Ground-state positivity for the transverse-field Ising model on a star with four arms

Each site has a spin ½ with Pauli matrices X, Y, Z, and a string is a product of these. Without a trial state, bound ⟨O⟩ from below in every ground state, for
  (a) H = Z₁Z₂ + Z₁Z₃ + Z₁Z₄ + Z₁Z₅ − X₁ − X₂ − X₃ − X₄ − X₅
    O = −Z₁Z₃
  (b) H = −2Z₁Z₂ − 2Z₁Z₃ − 2Z₁Z₄ − 2Z₁Z₅ − X₁ − 2X₂ − 2X₃ − 2X₄ − 2X₅
    O = X₃
  (c) H = Z₁Z₂ + Z₁Z₃ + Z₁Z₄ + Z₁Z₅ − 2X₁ − 2X₂ − 2X₃ − 2X₄ − 2X₅
    O = X₂
  (d) H = −Z₁Z₂ − 4Z₁Z₃ − Z₁Z₄ − Z₁Z₅ − 4X₁ − 5X₂ − X₃ − 5X₄ − 5X₅
    O = X₅

Lower bounds are rounded down. Percentages come from the rounded numbers as printed.

(a) No operator A can lower a ground state's energy E₀, so ⟨A†[H, A]⟩ = ⟨A†(H − E₀)A⟩ ≥ 0. Write Re for the Hermitian part. Squares have nonnegative means in any state. A commutator with H has mean 0 in any eigenstate. Take
  A₁ = 9X₃ − 4iZ₁Y₃
    [H, A₁] = 18iZ₁Y₃ − 8X₃ + 8Y₁Y₃ − 8Z₁Z₃
    Re(A₁†[H, A₁]) = −144 − 194Z₁Z₃ + 32X₁ + 32X₃
  A₂ = 11Z₁Z₃ + 5X₁ − 6iY₁Z₃ − 5iZ₁Y₃
    A₂†A₂ = 207 − 132X₁ − 110X₃ + 60Z₁Z₃ − 50Y₁Y₃ + 60X₁X₃
  i[H, Z₁Y₃]/2 = X₃ − Y₁Y₃ + Z₁Z₃, whose mean is 0
Let W = 5Re(A₁†[H, A₁]) + A₂†A₂ − 50(i[H, Z₁Y₃]/2), and compare it with O term by term:
operator | coefficient in W | in 960·O
Z₁Z₃ | 5·(−194) + 60 − 50 = −960 | −960
X₁ | 5·32 − 132 = 28 | 0
X₃ | 5·32 − 110 − 50 = 0 | 0
Y₁Y₃ | −50 − 50·(−1) = 0 | 0
X₁X₃ | 60 | 0
1 | 5·(−144) + 207 = −513 | 0
So 960·O = W + 513 − 28X₁ − 60X₁X₃. As ⟨W⟩ ≥ 0 and no string's mean exceeds 1 in size, ⟨O⟩ ≥ (513 − 28 − 60)/960 = 85/192 ≥ 0.4427.

Numerically (uncertified) the mean is 0.555, of which the bound proves 80%.

(b) Take
  A₁ = 4Y₃ + 8iZ₃ + iZ₁X₃
    [H, A₁] = 16iZ₁X₃ − 28Y₃ − 2Y₁X₃ − 16iZ₃
    Re(A₁†[H, A₁]) = −224 + 36Z₁Z₃ + 2X₁ + 288X₃ − 16Y₁Y₃
  i[H, Z₁Y₃]/2 = −2X₃ − Y₁Y₃ + 2Z₁Z₃, whose mean is 0
Let W = Re(A₁†[H, A₁]) − 16(i[H, Z₁Y₃]/2):
operator | in W | in 320·O
X₃ | 288 − 16·(−2) = 320 | 320
Z₁Z₃ | 36 − 16·2 = 4 | 0
X₁ | 2 | 0
Y₁Y₃ | −16 − 16·(−1) = 0 | 0
1 | −224 | 0
So 320·O = W + 224 − 4Z₁Z₃ − 2X₁. Thus ⟨O⟩ ≥ (224 − 4 − 2)/320 = 109/160 ≥ 0.6812.

Numerically the mean is 0.768, of which the bound proves 89%.

(c) Take
  A₁ = 7Z₂ − 6iY₂
    [H, A₁] = −12Z₁X₂ + 28iY₂ − 24Z₂
    Re(A₁†[H, A₁]) = −336 − 72Z₁Z₂ + 340X₂
  A₂ = 4 + 9Z₁Z₂ − 8iZ₁Y₂
    A₂†A₂ = 161 + 72Z₁Z₂ − 144X₂
Let W = Re(A₁†[H, A₁]) + A₂†A₂:
operator | in W | in 196·O
X₂ | 340 − 144 = 196 | 196
Z₁Z₂ | −72 + 72 = 0 | 0
1 | −336 + 161 = −175 | 0
So 196·O = W + 175. As ⟨W⟩ ≥ 0, ⟨O⟩ ≥ 25/28 ≥ 0.8928.

Numerically the mean is 0.963, of which the bound proves 93%.

(d) Take
  A₁ = 10Y₅ + 10iZ₅ + iZ₁X₅
    [H, A₁] = 20iZ₁X₅ − 98Y₅ − 8Y₁X₅ − 100iZ₅
    Re(A₁†[H, A₁]) = −1960 + 102Z₁Z₅ + 8X₁ + 1980X₅ − 80Y₁Y₅
  i[H, Z₁Y₅]/2 = −X₅ − 4Y₁Y₅ + 5Z₁Z₅, whose mean is 0
Let W = Re(A₁†[H, A₁]) − 20(i[H, Z₁Y₅]/2):
operator | in W | in 2000·O
X₅ | 1980 − 20·(−1) = 2000 | 2000
Z₁Z₅ | 102 − 20·5 = 2 | 0
X₁ | 8 | 0
Y₁Y₅ | −80 − 20·(−4) = 0 | 0
1 | −1960 | 0
So 2000·O = W + 1960 − 2Z₁Z₅ − 8X₁. Thus ⟨O⟩ ≥ (1960 − 2 − 8)/2000 = 0.975.

Numerically the mean is 0.990, of which the bound proves 98%.